Quantum Max Cut on a graph with 7 vertices and 14 edges

On 7 qubits, hᵢⱼ = (1 − SWAPᵢⱼ)/2 projects on a singlet. Bound the top eigenvalue λ of Σ hᵢⱼ over the 14 edges 1–2, 1–4, 1–7, 2–3, 2–4, 3–4, 3–5, 3–6, 4–5, 4–6, 4–7, 5–6, 5–7, 6–7.

Bounds are rounded outwards (lower ones down, upper ones up). Percentages come from the printed bounds, and the share of λ that the matching achieves is rounded down.

Any state's score bounds λ from below. A maximum cut, {1,2,5,6} | {3,4,7}, misses 1–2, 3–4, 4–7, 5–6, and scores 10/2 as a product state. Singlets on the matching 1–7, 3–6, 4–5 leave 1/4 on the other edges, and score 3 + 11/4 = 5.75.

From above, a star of d edges has Σh ≤ (d+1)/2, so the positive parts of 2⟨h⟩ − 1 form a fractional matching. Its dual, yᵢ + yⱼ ≥ 1 with y = 1/2 on every vertex, gives λ ≤ (14 + 3.5)/2 = 8.75.

Squares of Hermitian operators are nonnegative, and expand by h² = h and {hᵢⱼ, hᵢₖ} = (hᵢⱼ + hᵢₖ − hⱼₖ)/2. Images are under the 4 symmetries generated by (5 6) and (1 2)(3 7).
  (7 − 4(h₁₂ + h₁₇) − 3h₁₄)² = 49 − 26(h₁₂ + h₁₇) − 21h₁₄ − 6(h₂₄ + h₄₇) − 8h₂₇, weight 1, 2 images
  (2 − (h₃₅ + h₄₅ + h₅₆ + h₅₇))² = 4 − 1.5(h₃₅ + h₄₅ + h₅₆ + h₅₇) − 0.5(h₃₄ + h₃₆ + h₃₇ + h₄₆ + h₄₇ + h₆₇), weight 14, 2 images
  (6 − 3(h₁₇ + h₅₇ + h₆₇) − 4h₄₇)² = 36 − 12(h₁₇ + h₅₇ + h₆₇) − 14h₄₇ − 6(h₁₄ + h₄₅ + h₄₆) − 4.5(h₁₅ + h₁₆ + h₅₆), weight 4, 2 images
  (3 − 2(h₁₂ + h₁₄ + h₂₄))² = 9 − 6(h₁₂ + h₁₄ + h₂₄), weight 4
The weighted sum is ≥ 0, with constant 2×49 + 2×14×4 + 2×4×36 + 4×9 = 534. Dropping non-edges, each coefficient of −h should reach 76:
  1–2: 2×26 + 4×6 = 76
  1–4, 2–4: 21 + 6 + 2×4×6 = 75, short by 1 each
  1–7, 2–3: 26 + 4×12 = 74, short by 2 each
  3–4, 4–7: 6 + 2×14×0.5 + 4×14 = 76
  3–5, 3–6, 5–7, 6–7: 14×1.5 + 14×0.5 + 4×12 = 76
  4–5, 4–6: 14×1.5 + 14×0.5 + 2×4×6 = 76
  5–6: 2×14×1.5 + 2×4×4.5 = 78
Since h ≤ 1, λ ≤ (534 + 6)/76 < 7.1053.

Diagonalization certifies 6.53884 ≤ λ ≤ 6.53885. Measured from the lower end, the stars are 34% off and these squares 8.7%. At level k of a hierarchy, a semidefinite program finds the best sum of squares of degree-k polynomials in Paulis or swaps:
  Pauli level 1 (10 moments): λ ≤ 8.0880, 24% off
  swap level 1 (47 moments): λ ≤ 6.6837, 2.2% off
  Pauli level 2 (47 moments): λ ≤ 6.5867, 0.73% off
  swap level 2 (81 moments, 0.2 s): λ ≤ 6.53885, <0.001% off

Uncertified ⟨h⟩ at swap level 1 (in brackets, the top eigenstate), for one edge of each symmetry class: 0.48 (0.14) on 1–2, 0.48 (0.60) on 1–4, 0.67 (0.76) on 1–7, 0.08 (0.04) on 3–4, 0.60 (0.60) on 3–5, 0.61 (0.61) on 4–5, 0.15 (0.00) on 5–6. The relaxation puts 7.771 on the 21 pairs within {1…7}, where a total spin ≥ 1/2 allows (7 − 1)(7 + 3)/8 = 7.5. That constraint alone gives 6.5630, closing 83% of the gap.

Total spin 7/2 scores 0. For each lower total spin S, the top eigenvalue, and its bound from swap level 1 with ⟨hS²⟩ = S(S+1)⟨h⟩ imposed:
  S = 5/2, irrep [6,1], dimension 7 − 1 = 6: 3.5; bound 3.501
  S = 3/2, irrep [5,2], dimension 21 − 7 = 14: x/2 ≈ 5.366, where x² − 18x + 78 = 0; bound 5.372
  S = 1/2, irrep [4,3], dimension 35 − 21 = 14: x/2 ≈ 6.539, where x⁴ − 40x³ + 590x² − 3800x + 9005 = 0; bound 6.559
Only S = 1/2 has a bound reaching λ.

By the printed squares alone, the matching achieves 5.75/7.1053 ≥ 80.9% of λ.